One qubit and two modes with transverse coupling

With Pauli matrices X, Y, Z and untruncated oscillators a and b, in units of a's quantum,
H = 0.5Z + a†a + 0.5b†b + 0.4X(a + a†) + X(b + b†).
Bound the ground energy E from below, by sums of squares and by constraints on the ground state's moments.

Bounds are rounded outwards (lower ones down, upper ones up). Gaps and percentages come from the printed numbers, unless stated otherwise.

H is real and commutes with Z(−1)^(a†a + b†b). A Ritz state with up to 25 quanta gives E ≤ −2.1911610, which is S ≈ 1.69 below the uncoupled level at −0.500. Dropping the squares A†A with A = 0.4X + a and 0.5A†A with A = 2X + b leaves −2.16 + 0.5Z, so E ≥ −2.6600, a gap of 0.28 S.

Any other squares A†A may be dropped too, if what remains acts on the qubit alone. Letting A combine a, a†, b, b† and qubit operators of the same symmetry gives −2.2877, closing 79% of that gap. Further terms in A, the best pair first:
Zb and Zb†: −2.2195, 94% closed (in their place, the pair with Za would reach about −2.2710).

Pruned and rounded, such a certificate is H = R + Σ Qᵢⱼvᵢ†vⱼ, with Q positive semidefinite and given by its lower triangle:
v = (X, iY, a, b, b†, Zb, Zb†),
Q = [1.18; −0.263, 1.025; 0.4, 0, 1; 0.467, −0.032, 0, 0.236; 0.032, −0.033, 0, 0, 0.013; −0.033, 0.468, 0, 0.013, 0, 0.238; −0.032, 0.033, 0, 0, −0.013, 0, 0.013].
Expanding reproduces H's terms with oscillators, here up to adjoints:
Xa: 0.4
Xb: 0.467 + 0.032 + 0.468 + 0.033 = 1
a†a: 1
b†b: 0.236 + 0.013 + 0.238 + 0.013 = 0.5
iYb: 0.033 − 0.032 + 0.032 − 0.033 = 0
Zb†b: 2·0.013 − 2·0.013 = 0
What remains is R = −2.231, so E ≥ −2.231. This short version closes 92% of the first gap.

Allowing every A that is linear in the oscillators is the same as minimizing ⟨H⟩ over moments of degree 2 with all ⟨A†A⟩ ≥ 0, and gives −2.2189. An eigenstate also has ⟨[H, O]⟩ = 0, which that optimum violates. Of the most violated cases, these four gain most, with shares from unrounded bounds:
[H, Xb] = −1 − 0.5Xb + iYb has the mean 0.092. Imposed alone, it closes 60% of what is left.
[H, Xa] = −0.4 − Xa + iYa has the mean 0.019. Imposed alone, it closes 1.0% of what is left.
[H, iYb] = −Z + Xb − 0.5iYb − 0.8(Zab + Za†b) − 2(Zb² + Zb†b) has the mean 0.092. Imposed alone, it closes under 1% of what is left.
[H, iYa] = −0.4Z + Xa − iYa − 0.8(Za² + Za†a) − 2(Zab + Zb†a) has the mean 0.018. Imposed alone, it closes under 1% of what is left.
A ground state has ⟨O†[H, O]⟩ ≥ 0 as well, since O cannot lower its energy. The cases that limit the fourth moments are
O = a²: ⟨0.8Xa†²a + 2a†²a²⟩ ≤ 0.
O = ab: ⟨Xa†b†a + 0.4Xa†b†b + 1.5a†b†ab⟩ ≤ 0.
O = b²: ⟨2Xb†²b + b†²b²⟩ ≤ 0.

In the table O runs over the products whose commutator fits the degree, and ⟨Oᵢ†[H, Oⱼ]⟩ is a positive matrix.
constraints | moments | lower bound | gap/S | time
degree 2: squares | 17 | −2.2189 | 0.016 | 9 ms
and [H, O] | 17 | −2.1945 | 0.0020 | 10 ms
and O†[H, O] | 17 | −2.1945 | 0.0020 | 20 ms
degree 4: squares alone | 75 | −2.2189 | 0.016 | 30 ms
and O†[H, O] for O = a², ab, b² | 75 | −2.1957 | 0.0027 | 30 ms
and [H, O] | 75 | −2.19199 | 4.9e-4 | 30 ms
and O†[H, O] | 75 | −2.1911695 | 5.0e-6 | 70 ms
Squares of degree 4 alone gain nothing, as their quartic terms cannot cancel. The solver's residuals are bounded with the ground state's ‖aᵏψ‖ ≤ 0.4ᵏ and ‖bᵏψ‖ ≤ 2ᵏ, which follow from taking those powers for O. Maximizing ⟨H⟩ under the last row's constraints gives E ≤ −2.19101 with no trial state.

With ⟨H⟩ held below the Ritz bound, the sixth row encloses these moments of the equal mixture of ground states:
moment | first row's optimum (uncertified) | proved
⟨Z⟩ | −0.175 | [−0.132, −0.124]
⟨Xa⟩ | −0.392 | [−0.395, −0.391]
⟨Xb⟩ | −1.945 | [−1.97, −1.94]
⟨a²⟩ | 0.157 | [0.1567, 0.1577]
⟨a†a⟩ | 0.155 | [0.155, 0.158]
⟨b†b⟩ | 3.833 | [3.86, 3.94]